Enclosing the natural occupation numbers of H₂BLi

H₂BLi is planar (yz), with B–Li in that order along the twofold axis z. It has B–H = 1.22 Å, B–Li = 2.19 Å and ∠HBLi = 125°. Ĥ is the Coulomb Hamiltonian of 6 electrons (4 more are frozen) in 10 orbitals: 3a₁² 1b₂² 4a₁² of Hartree–Fock (RHF) in cc-pVDZ, and the span of their 7 most occupied MP2 natural virtuals. Its rounded integrals define a finite-basis problem, not the continuum one. Energies are in mEh, with totals counted from E(RHF) = −33.214 Eh. The Fock levels are 3a₁ −605 (48% on B), 1b₂ −412 (51% on H), 4a₁ −260 (67% on B), 1b₁ 206 (92% on B), 5a₁ 367 (66% on Li), 2b₂ 486, 3b₂ 574, 6a₁ 631 (50% on B), 2b₁ 705 and 7a₁ 757. Percentages are uncertified weights of orbitals on sets of like atoms and, below, of vectors in excitations i → a of the RHF determinant (only the largest are listed).

ψ is the lowest of 1338 ¹A₁ states (in C₂v), and n₁ ≥ … ≥ n₁₀ are the eigenvalues of its spin-summed one-electron density matrix. Given sharp floors L under its energy and β under the next level, bound them from the energies E and occupations of trial states φ: Ritz vectors in the Hartree–Fock determinant's Krylov spaces. Bounds are rounded outwards. Widths are taken from the printed bounds; other table entries, intermediate steps and diagnostics use unrounded values.

As an exception, sums of occupations come from their rounded bounds. The margin (±) from Weyl's inequality is rounded up.

The second ¹A₁ level (89% 4a₁² → 1b₁²), rounded down, is β = 265. A verified Cholesky factorization of Ĥ − β plus a rank-one term proves that only ψ lies below it (this step needs the whole matrix, and is not timed below). A converged Temple bound gives L ≈ −80.07144. By Eckart, the angle between φ and ψ has sin²θ ≤ (E − L)/(β − L). Half of any orbital's occupation is a probability, sin²α, and no measurement separates two states by more than their angle, so α moves by at most θ. By min–max this holds for each n_k.

Krylov 4 lies 1.0555 above L, so θ ≤ arcsin √(1.0555/345.071) ≈ 0.05534. Its n₄ = 0.0290 has α = 0.1207, so ψ's lies between 2 sin²(0.1207 − θ) and 2 sin²(0.1207 + θ), in [0.008, 0.062]. Its n₃ = 1.9390 has α = 1.3953, so ψ's lies between 2 sin²(1.3953 − θ) and 2 sin²(1.3953 + θ), in [1.895, 1.972]. Weyl's inequality with the trace distance gives only n₄ = 0.0290 ± 0.111, which does not even prove it positive. The last column divides by the uncertified true n₄ = 0.0400.
φ | dimension | ms to find φ | E − L | θ ≤ | true θ (uncertified) | n₃ of φ | of ψ | n₄ of φ | of ψ | width/n₄
RHF | 1 | <0.1 | 80.1 | 0.503 | 0.26 | 2 | [1.535, 2] | 0 | [0, 0.465] | 12
Krylov 2 | 2 | 5 | 9.89 | 0.171 | 0.11 | 1.9697 | [1.832, 2] | 0.0191 | [0, 0.141] | 3.5
Krylov 4 | 4 | 10 | 1.06 | 0.0554 | 0.045 | 1.9390 | [1.895, 1.972] | 0.0290 | [0.008, 0.062] | 1.4
Krylov 6 | 6 | 15 | 0.187 | 0.0234 | 0.020 | 1.9281 | [1.909, 1.945] | 0.0345 | [0.023, 0.048] | 0.62
Krylov 8 | 8 | 21 | 0.0278 | 0.00898 | 0.0064 | 1.9251 | [1.918, 1.932] | 0.0388 | [0.0340, 0.0440] | 0.25
Krylov 12 | 12 | 31 | 0.000108 | 0.000560 | 0.00034 | 1.9244 | [1.92400, 1.92486] | 0.0400 | [0.03972, 0.04036] | 0.016

With Krylov 12's θ ≤ 0.000560:
occupation | φ's natural orbital | in φ | α | in ψ
n₁ | 93% 3a₁ | 1.97298 | 1.45429 | [1.97271, 1.97324]
n₂ | 100% 1b₂ | 1.96781 | 1.44360 | [1.96753, 1.96810]
n₃ | 93% 4a₁ | 1.92443 | 1.37517 | [1.92400, 1.92486]
n₄ | 95% 1b₁ | 0.04004 | 0.14197 | [0.03972, 0.04036]
n₅ | 98% 5a₁ | 0.02933 | 0.12140 | [0.02906, 0.02960]
n₆ | 61% 3b₂ | 0.02359 | 0.10881 | [0.02334, 0.02383]
n₇ | 95% 6a₁ | 0.01895 | 0.09751 | [0.01873, 0.01918]
n₈ | 61% 2b₂ | 0.00947 | 0.06888 | [0.00932, 0.00963]
n₉ | 97% 7a₁ | 0.00797 | 0.06319 | [0.00783, 0.00812]
n₁₀ | 95% 2b₁ | 0.00542 | 0.05206 | [0.00529, 0.00554]

The weak occupations, from n₄ on, add up to [0.1332, 0.1363], while 6 less the others gives [0.1338, 0.1358]. Between 0.02 and 1.98, a common rule for choosing active orbitals, lie n₁ to n₆, and provably no others. Lowering L by 0.1 would widen n₄ to [0.031, 0.051], by 1 to [0.015, 0.076] and by 10 to [0, 0.187].

Varying B–Li, with new orbitals, Krylov 12 gives:
B–Li | E − L | β − L | θ ≤ | n₃ of φ | of ψ | n₄ of φ | of ψ
1.90 Å | 0.000175 | 335 | 0.000723 | 1.9215 (4a₁) | [1.9209, 1.9221] | 0.0472 (1b₁) | [0.04680, 0.04769]
2.19 Å | 0.000108 | 345 | 0.000560 | 1.9244 (4a₁) | [1.92400, 1.92486] | 0.0400 (1b₁) | [0.03972, 0.04036]
2.60 Å | 0.000158 | 333 | 0.000689 | 1.9175 (4a₁) | [1.9169, 1.9181] | 0.0449 (5a₁) | [0.04448, 0.04530]
3.00 Å | 0.000545 | 287 | 0.00138 | 1.8987 (4a₁) | [1.8974, 1.8999] | 0.0717 (5a₁) | [0.0707, 0.0728]
3.50 Å | 0.00130 | 230 | 0.00238 | 1.8512 (4a₁) | [1.8486, 1.8537] | 0.1279 (5a₁) | [0.1255, 0.1302]

So n₄ is lower at 2.19 Å than at any other value shown.